The 4fδ level of OH⁸⁺ at R = 1.5 bohr

An electron in ℝ³ has H = −½Δ − 8/r_A − 1/r_B in atomic units, with A and B fixed 1.5 apart. In ξ = (r_A+r_B)/1.5 and η = (r_B−r_A)/1.5, 4fδ has axial angular momentum m = 2, no node in ξ and one node in η. We enclose the 4fδ eigenvalue E.

Bounds are rounded outwards (lower ones down, upper ones up). Gaps and percentages come from the printed numbers, unless stated otherwise.

At R = 0 the level is the 4f state of charge 9, at −81/32. 3dδ and 4fδ never cross, so at large R they end at −32/9 (n = 3 on A) and −2 (n = 4 on A), 4fδ with parabolic numbers n₁ = 0, n₂ = 1.

With E = −(8/9)p², 2r_Ar_B(H−E) splits into
X = −∂(ξ²−1)∂ + 4/(ξ²−1) + p²(ξ²−1) − 13.5ξ on ξ > 1 and Y = −∂(1−η²)∂ + 4/(1−η²) + p²(1−η²) − 10.5η on |η| < 1.
Let α be X's lowest eigenvalue, and β Y's second. Both grow with p, and they cancel at the p of 4fδ. So any p and λ with α ≥ λ ≥ −β prove E ≥ −(8/9)p², and the reverse inequalities prove the reverse.

For a lower bound take p = 1.69 and λ = −13.7, and put ν = 13.5/2p = 675/169 and x = 3.38(ξ−1). Expand in Laguerre functions, f = x e^(−x/2) Σ cₖLₖ⁽²⁾(x), whose squared norms go as the binomials C(k+2,2). X is the diagonal 6.76(k+3/2) − ν(ν−1) − 13.5, plus D†D with D = x d/dx + x/2 − 506/169, minus 6.76/(x+6.76). D†D is a sum of squares that link neighbouring k. The last term is −1 plus more squares, since f²x/(x+6.76) is the minimum of (f−d)² + xd²/6.76 over a second series d with coefficients dₖ. Dropping the squares that reach k ≥ 2 can only lower X + 13.7. It leaves a diagonal tail ≥ 10.9 and this form, exact in the proof and rounded here:
−2.619c₀² + 12.42c₁² + (1.994c₀ + 3c₁)² + (c₀ − d₀)² + 3(c₁ − d₁)² + 0.4438(d₀ − d₁)².
Gaussian elimination, here and below on the exact form, gives the pivots 1.44 (d₀), 1.67 (c₀), 3.25 (d₁), 1.83 (c₁). Each negative one counts an eigenvalue under λ, and with no negative pivot, α ≥ −13.7.

On series Σ (2l+1)uₗPₗ⁽²⁾(η) of associated Legendre functions, Y − 13.7 has the form Σ C(l+2,4)[(2l+1)(l²+l−24.2)uₗ² + 10.5(l+3)(uₗ−uₗ₊₁)² + 2.8561(l+3)(l+4)(uₗ−uₗ₊₂)²/(2l+3)]. Dropping the squares that reach l ≥ 7 leaves a tail ≥ 31.8 and this symmetric 5×5 band matrix:
l | diagonal | to l+1 | to l+2 | pivot
2 | −26.26 | −52.5 | −12.24 | −26.3
3 | 7.142 | −315 | −66.64 | 112
4 | 1081 | −1103 | −218.1 | 334
5 | 6342 | −2940 | – | 1428
6 | 19356 | – | – | 9243
With one negative pivot, β ≥ 13.7 and E ≥ −(8/9)(1.69)² ≥ −2.539.

For an upper bound keep every square, but set the coefficients with k ≥ 2 or l ≥ 7 to zero, which can only raise α and β. At p = 1.665, λ = −13.8 and ν = 150/37, X + 13.8 gives
−3.091c₀² + 10.71c₁² + (2.054c₀ + 3c₁)² + 3(1.054c₁)² + (c₀ − d₀)² + 3(c₁ − d₁)² + 0.4505(d₀ − d₁)² + 1.802d₁²,
which is about −0.15 at (d₀, c₀, d₁, c₁) = (3, 4, 0, −1), so α < −13.8. Y − 13.8 gives Σ C(l+2,4)[(2l+1)(l²+l−24.3)uₗ² + 10.5(l+3)(uₗ−uₗ₊₁)² + 2.772225(l+3)(l+4)(uₗ−uₗ₊₂)²/(2l+3)]:
l | diagonal | to l+1 | to l+2 | pivot
2 | −27.12 | −52.5 | −11.88 | −27.1
3 | 1.685 | −315 | −64.69 | 103
4 | 1061 | −1103 | −211.7 | 241
5 | 6839 | −2940 | – | −69.2
6 | 27038 | – | – | 266450
With 2 negative pivots, β < 13.8 and E < −2.464.

Keeping N Laguerre and L Legendre terms, and tuning p, gives these bounds on E. The spreads are the distances between the two bounds on α, and on β, at the true p.
N | L | α spread | β spread | lower | upper | gap/(−E) | time
0 | 0 | – | – | −6.76 | none | – | 9 ms
2 | 3 | 0.2 | 4 | −3.07 | −2.41 | 27% | 10 ms
2 | 5 | 0.2 | 0.06 | −2.514 | −2.476 | 1.5% | 20 ms
3 | 7 | 5×10⁻⁶ | 6×10⁻⁵ | −2.487294 | −2.487283 | 0.00044% | 10 ms
3 | 9 | 5×10⁻⁶ | 2×10⁻⁸ | −2.48728451 | −2.48728375 | 3.1×10⁻⁵% | 8 ms
4 | 9 | 6×10⁻⁸ | 2×10⁻⁸ | −2.487284060 | −2.487284047 | 5.2×10⁻⁷% | 9 ms
The first row, with no squares, solves 6p + 6.75/p − 45.5625/p² = 13. With long cuts but one whole group of squares omitted, the bound is −4.87 without 10.5(1−η) (96% too low), −2.87 without p²(1−η²) (15% too low), −2.83 without D†D (14% too low) and −2.545 without the differences of the dₖ (2.3% too low).

Uncertified, the eigenfunctions of X and Y for 4fδ have ⟨ξ⟩ = 2.417, ⟨ξ²⟩ = 6.374, ⟨η⟩ = 0.070 and ⟨η²⟩ = 0.263. So ⟨1/r_A⟩ = (4/3)(2.417 + 0.070)/(6.374 − 0.263) = 0.543, ⟨1/r_B⟩ = (4/3)(2.417 − 0.070)/(6.374 − 0.263) = 0.512. Their unrounded values give ⟨−½Δ⟩ = 2.37 and, by the virial theorem, dE/dR = 0.081.

Changing the number of ξ nodes from 0, cuts that reach a gap of 0.01% before rounding give:
level | ξ, η nodes | p | N | L | E
4fδ | 0, 1 | 1.7 | 3 | 7 | [−2.4873, −2.4872]
5fδ | 1, 1 | 1.3 | 4 | 6 | [−1.5967, −1.5965]
6fδ | 2, 1 | 1.1 | 6 | 6 | [−1.1113, −1.1111]
7fδ | 3, 1 | 0.96 | 11 | 6 | [−0.81773, −0.81771]
8fδ | 4, 1 | 0.84 | 17 | 6 | [−0.62687, −0.62686]
Written as −81/(2(n−δ)²), their midpoints have the quantum defects δ ≈ −0.035, −0.037, −0.037, −0.038 and −0.038.